A lower bound worked in full for cyclopropanone (C₃H₄O) with C1–O at 2.4 Å, (4e, 4o)

The model geometry is C2v, with these bond lengths in Å: C1–O 1.19; C1–C2, C1–C3 1.46; C2–C3 1.54; C2–H1, C2–H2, C3–H3, C3–H4 1.08. Angle: H1–C2–C3 118°. Dihedrals: C1–C2–C3–H3 −108°, O–C1–C2–C3 180°. From there C1–O is set to 2.4 Å, the pieces moving rigidly. H is the Coulomb Hamiltonian of 4 electrons in the 4 natural orbitals of a ¹A₁ CASSCF/6-31G solution, with 13 inner orbitals (7 a₁, 1 a₂, 1 b₁, 4 b₂) kept full.

Orbitals (C2v labels; main atomic weights):
1 (a₁): σ(C1–O); O 2p 54%, C1 2p 26%
2 (b₁): π(C1–O); O 2p 55%, C1 2p 42%
3 (b₁): π*(C1–O); C1 2p 51%, O 2p 45%
4 (a₁): σ*(C1–O); O 2p 46%, C1 2p 28%

With E_pq = Σ_σ a†_pσ a_qσ, and leaving out the constant energy of the nuclei and inner orbitals, H = Σ h_pq E_pq + ½ Σ (pq|rs)(E_pq E_rs − δ_qr E_ps). The integrals below, rounded to whole millihartrees (mEh), define this finite model, whose lower bounds say nothing about the continuum. Those not related to them by permutation symmetry are zero.
h₁₁ = −1719, h₂₂ = −1578, h₃₃ = −1512, h₄₄ = −1604, h₁₄ = 206, h₂₃ = −297
(11|11) = 482, (22|22) = 452, (33|33) = 448, (44|44) = 501, (11|22) = 426, (11|33) = 419, (11|44) = 486, (22|33) = 447, (22|44) = 436, (33|44) = 433
(12|12) = 24, (13|13) = 22, (14|14) = 225, (23|23) = 239, (24|24) = 24, (34|34) = 27
(11|14) = −66, (11|23) = 74, (12|13) = −2, (12|24) = 2, (12|34) = −25, (13|24) = −23, (13|34) = 5, (14|22) = −69, (14|23) = −196, (14|33) = −42, (14|44) = −60, (22|23) = 87, (23|33) = 53, (23|44) = 66, (24|34) = −4

Enclose its lowest singlet energy E by a trial state and a certificate short enough to check.

Energy bounds are rounded outwards (lower ones down, upper ones up), and floors on eigenvalues and the certificate's constant are rounded down. Gaps come from the printed energies.

The determinant Φ with occupations |2200⟩ has E₀ = 2h₁₁ + 2h₂₂ + (11|11) + (22|22) + 4(11|22) − 2(12|12) = −4004. These orthogonal functions have its spin:
E₃₂²Φ/2, with coupling to Φ (23|23) = 239, lies −2h₂₂ + 2h₃₃ − (22|22) + (33|33) − 4(11|22) + 4(11|33) + 2(12|12) − 2(13|13) = 104 above it
E₄₁²Φ/2, with coupling to Φ (14|14) = 225, lies −2h₁₁ + 2h₄₄ − (11|11) + (44|44) − 4(11|22) + 4(22|44) + 2(12|12) − 2(24|24) = 289 above it
E₃₁²E₄₂²Φ/4, with coupling to Φ 0
E₃₁E₄₂Φ, with squared norm 4 and coupling to Φ 4(13|24) − 2(14|23) = 300
On Φ and these, H − E₀ has the lower triangle [0; 239, 104; 225, 0, 289; 0, 225, 239, 399; 300, 442, 442, 300, 106]. The coefficients 1, −1.01, −0.7, 0.45, 0.22 give E ≤ −4004 − 960.4075/2.9062 ≤ −4334.46. Full CI, which is numerically exact, gives E ≤ −4356.906, so the correlation energy E₀ − E is 352.906 mEh.

On 4 electrons, H is a sum over pairs of K = (h + h′)/3 + v, where h and h′ act on the pair's two electrons and v is their repulsion. A singlet has on average 3 singlet and 3 triplet pairs. Each costs at least K's lowest eigenvalue for its spin (the D condition). The normalized pair 11 has 2×(−1719)/3 + 482 = −664.0, and 12 has (−1719 − 1578)/3 + 426 ± 24. Here are K's blocks, as rounded lower triangles, each with a floor on its eigenvalues that was proved by exact elimination.
Singlet 11, 14, 22, 23, 33, 44: [−664.0; 3.8, −396.7; 24.0, 2.8, −600.0; −2.8, −48.0, −17.0, −344.0; 22.0, 7.1, 239.0, −65.1, −560.0; 225.0, 12.3, 24.0, −5.7, 27.0, −568.3] ≥ −846.6
Singlet 12, 13, 24, 34: [−649.0; −27.0, −636.0; 1.7, −221.0, −600.7; −219.0, 31.7, −37.0, −578.7] ≥ −853.8
Triplet 12, 13, 24, 34: [−697.0; −23.0, −680.0; 2.3, 171.0, −648.7; 173.0, −21.7, −29.0, −632.7] ≥ −855.5
Triplet 14, 23: [−846.7; −2.0, −822.0] ≥ −846.9
So E ≥ −3×853.8 − 3×855.5 = −5127.9, a gap of 218% of the correlation energy.

Holes give the Q condition. The full shell has the Fock elements F₁₁ = −1719 + 482 + 2×426 − 24 + 2×419 − 22 + 2×486 − 225 = 1154, F₂₂ = −1578 + 452 + 2×426 − 24 + 2×447 − 239 + 2×436 − 24 = 1205, F₃₃ = −1512 + 448 + 2×419 − 22 + 2×447 − 239 + 2×433 − 27 = 1246, F₄₄ = −1604 + 501 + 2×486 − 225 + 2×436 − 24 + 2×433 − 27 = 1331, F₁₄ = −149 and F₂₃ = 129, and the energy tr(h + F) = −1477. Its 4 holes have −F for h and the same repulsion, and form 3 singlet and 3 triplet pairs.
Singlet 11, 14, 22, 23, 33, 44: [−287.3; −23.1, −117.3; 24.0, 2.8, −351.3; −2.8, −48.0, 62.2, −131.0; 22.0, 7.1, 239.0, 14.1, −382.7; 225.0, −14.6, 24.0, −5.7, 27.0, −386.3] ≥ −608.9
Singlet 12, 13, 24, 34: [−336.3; 29.0, −359.0; −17.3, −221.0, −385.3; −219.0, 12.7, 19.0, −399.0] ≥ −613.6
Triplet 12, 13, 24, 34: [−384.3; 33.0, −403.0; 21.3, 171.0, −433.3; 173.0, −2.7, 27.0, −453.0] ≥ −613.9
Triplet 14, 23: [−567.3; −2.0, −609.0] ≥ −609.1
So E ≥ −1477 − 3×613.6 − 3×613.9 = −5159.5, a gap of 227%.

Subtracting squares first does better. Let γ_pq = ⟨E_pq⟩ and Γ_pq,rs = Σ_στ ⟨a†_pσ a†_qτ a_sτ a_rσ⟩ = Γ_qp,sr = Γ_rs,pq in a real state, so that ⟨H⟩ = Σ h_pq γ_pq + ½ Σ (pr|qs) Γ_pq,rs. ‖B‖² is ⟨B†B⟩ summed over any spin components, and P†_pq = a†_p↑a†_q↓ + a†_q↑a†_p↓ (one term if p = q).
s₁ = ‖E₁₄ − 0.72E₃₂ − 0.7E₂₃ + 0.6E₄₁‖² = 0.36γ₁₁ + 0.5184γ₂₂ + 0.49γ₃₃ + γ₄₄ + 1.36Γ₁₄,₄₁ + 1.0084Γ₂₃,₃₂ + 1.2Γ₁₁,₄₄ − 2.28Γ₁₂,₄₃ − 2.264Γ₁₃,₄₂ + 1.008Γ₂₂,₃₃
s₂ = ‖P†₂₂ + 0.83P†₂₃ + 0.61P†₃₃ − 0.17P†₁₄‖² = 2.8077 − 0.0289γ₁₁ − 1.6889γ₂₂ − 1.061γ₃₃ − 0.0289γ₄₄ − 2.6726γ₂₃ + 0.0289Γ₁₄,₁₄ + 0.0289Γ₁₄,₄₁ + 0.5Γ₂₂,₂₂ + 0.6889Γ₂₃,₂₃ + 0.6889Γ₂₃,₃₂ + 0.18605Γ₃₃,₃₃ − 0.34Γ₁₄,₂₂ − 0.2822Γ₁₄,₂₃ − 0.2822Γ₁₄,₃₂ − 0.2074Γ₁₄,₃₃ + 1.66Γ₂₂,₂₃ + 0.61Γ₂₂,₃₃ + 1.0126Γ₂₃,₃₃
s₃ = ‖E₁₄ + 0.73E₃₃ + 0.6E₄₁ − 0.09E₂₂‖² = 0.36γ₁₁ + 0.0081γ₂₂ + 0.5329γ₃₃ + γ₄₄ + 1.36Γ₁₄,₄₁ + 0.0081Γ₂₂,₂₂ − 0.1314Γ₂₃,₂₃ + 0.5329Γ₃₃,₃₃ + 1.2Γ₁₁,₄₄ − 0.288Γ₁₂,₄₂ + 2.336Γ₁₃,₄₃
s₄ = ‖E₁₂ − 0.63E₄₃ + 0.59E₂₁‖² = 0.3481γ₁₁ + γ₂₂ + 0.3969γ₃₃ + 1.3481Γ₁₂,₂₁ + 0.3969Γ₃₄,₄₃ + 1.18Γ₁₁,₂₂ − 1.26Γ₁₃,₂₄ − 0.7434Γ₁₄,₂₃

In ⟨H⟩ − 152.6s₁ − 39.8s₂ − 16s₃ − 7s₄, these coefficients change:
constant: −2.8077×39.8 ≥ −111.75
γ₁₁: −1719 − 0.36×152.6 + 0.0289×39.8 − 0.36×16 − 0.3481×7 ≈ −1780.98
γ₂₂: −1578 − 0.5184×152.6 + 1.6889×39.8 − 0.0081×16 − 7 ≈ −1597.02
γ₃₃: −1512 − 0.49×152.6 + 1.061×39.8 − 0.5329×16 − 0.3969×7 ≈ −1555.85
γ₄₄: −1604 − 152.6 + 0.0289×39.8 − 16 ≈ −1771.45
γ₂₃: −594 + 2.6726×39.8 ≈ −487.63
Γ₁₂,₂₁: 24 − 1.3481×7 ≈ 14.56
Γ₁₄,₁₄: 486 − 0.0289×39.8 ≈ 484.85
Γ₁₄,₄₁: 225 − 1.36×152.6 − 0.0289×39.8 − 1.36×16 ≈ −5.45
Γ₂₂,₂₂: 226 − 0.5×39.8 − 0.0081×16 ≈ 205.97
Γ₂₃,₂₃: 447 − 0.6889×39.8 + 0.1314×16 ≈ 421.68
Γ₂₃,₃₂: 239 − 1.0084×152.6 − 0.6889×39.8 ≈ 57.7
Γ₃₃,₃₃: 224 − 0.18605×39.8 − 0.5329×16 ≈ 208.07
Γ₃₄,₄₃: 27 − 0.3969×7 ≈ 24.22
Γ₁₁,₂₂: 24 − 1.18×7 = 15.74
Γ₁₁,₄₄: 225 − 1.2×152.6 − 1.2×16 = 22.68
Γ₁₂,₄₂: −138 + 0.288×16 ≈ −133.39
Γ₁₂,₄₃: −392 + 2.28×152.6 ≈ −44.07
Γ₁₃,₂₄: −50 + 1.26×7 = −41.18
Γ₁₃,₄₂: −392 + 2.264×152.6 ≈ −46.51
Γ₁₃,₄₃: −84 − 2.336×16 ≈ −121.38
Γ₁₄,₂₂: 4 + 0.34×39.8 ≈ 17.53
Γ₁₄,₂₃: −50 + 0.2822×39.8 + 0.7434×7 ≈ −33.56
Γ₁₄,₃₂: −46 + 0.2822×39.8 ≈ −34.77
Γ₁₄,₃₃: 10 + 0.2074×39.8 ≈ 18.25
Γ₂₂,₂₃: 174 − 1.66×39.8 ≈ 107.93
Γ₂₂,₃₃: 239 − 1.008×152.6 − 0.61×39.8 ≈ 60.9
Γ₂₃,₃₃: 106 − 1.0126×39.8 ≈ 65.7
Sharing each, unrounded, among its equal moments gives new integrals, and a new K.
Singlet 11, 14, 22, 23, 33, 44: [−705.32; 3.77, −704.74; 15.74, 12.40, −652.74; −2.83, −34.17, −38.62, −571.57; 22.00, 12.91, 60.90, −68.48, −621.10; 22.68, 12.26, 24.00, −5.66, 27.00, −679.97] ≥ −720.18
Singlet 12, 13, 24, 34: [−685.44; −9.27, −671.28; 3.97, −43.85, −662.82; −45.04, 12.98, −19.27, −651.88] ≥ −720.22
Triplet 12, 13, 24, 34: [−714.56; −5.27, −715.28; 0.03, 2.67, −710.82; −0.96, −2.98, −11.27, −700.32] ≥ −720.66
Triplet 14, 23: [−693.85; 0.60, −686.97] ≥ −693.91
So E ≥ −111.75 − 3×720.22 − 3×720.66 = −4434.39, a gap of 22%, and with the short trial state −4434.39 ≤ E ≤ −4334.46.

What each square buys, with the weights optimized afresh each time:
square | E ≥ with those up to it | E ≥ with all but it
s₁ | −4510.4 | −5106
s₂ | −4476.5 | −4510.4
s₃ | −4443.4 | −4471.7
s₄ | −4434.2 | −4443.4

A semidefinite program over all squares of aa, a†a† and a†a (DQG) certifies −4361.27 (a gap of 1.2%, in 0.03 s). Adding T1 and T2′, the sums of two squares of cubic operators whose three-electron terms cancel, gives −4357.607 (a gap of 0.20%, in 0.08 s).